33 electrons in a two-dimensional parabolic dot

N = 33 electrons have H = Σ½(pᵢ² + rᵢ²) + ΣV(rᵢⱼ) on ℝ², in oscillator units, with V = 4/r for each of 528 pair distances r. The ratio of the oscillator length to the effective Bohr radius is thus 4. E is the ground-state energy.

Bounds are rounded outwards (lower ones down, upper ones up), and the constants in the tangent bound in the safe direction. Gaps come from the printed numbers.

Filling shells gives 2 × 1 + 4 × 2 + 6 × 3 + 8 × 4 + 10 × 5 + 3 × 6 = 128 for V = 0, of which 127 is internal. Keeping fractions x of the internal kinetic energy and y of the trap leaves 127√(xy).

Tangent: convexity in r² gives 1/r ≥ 3/(2 × 5.25) − r²/(2 × 5.25³). Over 528 pairs that uses 33 × 4/5.25³ ≤ 0.91222 of the trap, so E ≥ 1 + 127√0.08778 + 3168/5.25, at least 642.05.

Pairs: give them 0.6 of the kinetic energy and 0.97 of the trap, as 1.2p²/33 + 0.97r²/66 + 4/r each. Its levels are certified to be at least 1.2064 if even and 1.2078 if odd, and the Young diagram [2¹⁶,1] allows the most even pairs, (528 − 240)/2 = 144. So E ≥ 1 + 127√(0.4 × 0.03) + 144 × 1.2064 + 384 × 1.2078 ≥ 652.42. Giving them everything, as Hall and Post do, yields 651.73.

Onsager: centre a countercharge 33 on the centre of mass, ρ = 0, with surface density ∝ √(6.95² − ρ²). In the plane its potential is at least 24.75π(1 − ρ²/96.605)/6.95, and its self-energy is 326.7π/6.95. Spreading each electron on a sphere of radius 6.95/√99 costs at most √99/6.95. As field energy is positive, ΣV + 0.92647 × ½Σρᵢ² ≥ 4 × (221.516 − 47.244) up to rounding, so E ≥ 1 + 127√0.07353 + 697.088, at least 732.52.

From above, average the C(12, 3) determinants of least quanta at internal frequency Ω. By relative quanta q, with 1/r in units of √(πΩ/2):
q | pairs | ⟨1/r⟩ | product
0 | 36.346 | 1 | 36.346
1 | 140.152 | 1/2 | 70.076
2 | 48.543 | 1/2 | 24.272
3 | 129.963 | 3/8 | 48.736
4 | 35.694 | 3/8 | 13.385
5 | 79.440 | 5/16 | 24.825
6 | 17.905 | 5/16 | 5.595
7 | 30.963 | 35/128 | 8.466
8 | 4.844 | 35/128 | 1.325
9 | 4.027 | 63/256 | 0.991
10 | 0.123 | 63/256 | 0.030
The sum is 234.047, so the energy is 1 + 63.5(Ω + 1/Ω) + 1173.338√Ω, and Ω = 0.22 gives E ≤ 853.96.

Relative to the shift 853.96 − 128, the gaps are 29% for the tangent, 28% for pairs and 17% for Onsager, so 732.52 ≤ E ≤ 853.96.

For other N:
N | free | tangent point | tangent bound | radius | Onsager | Ω | upper
16 | 44 | 4.15 | 188.39 | 5.5 | 196.74 | 0.26 | 247.18
32 | 122 | 5.2 | 609.54 | 6.85 | 693.30 | 0.22 | 810.16
34 | 134 | 5.3 | 675.20 | 7 | 772.74 | 0.22 | 898.62
66 | 360 | 6.55 | 2054.21 | 8.65 | 2490.05 | 0.19 | 2768.26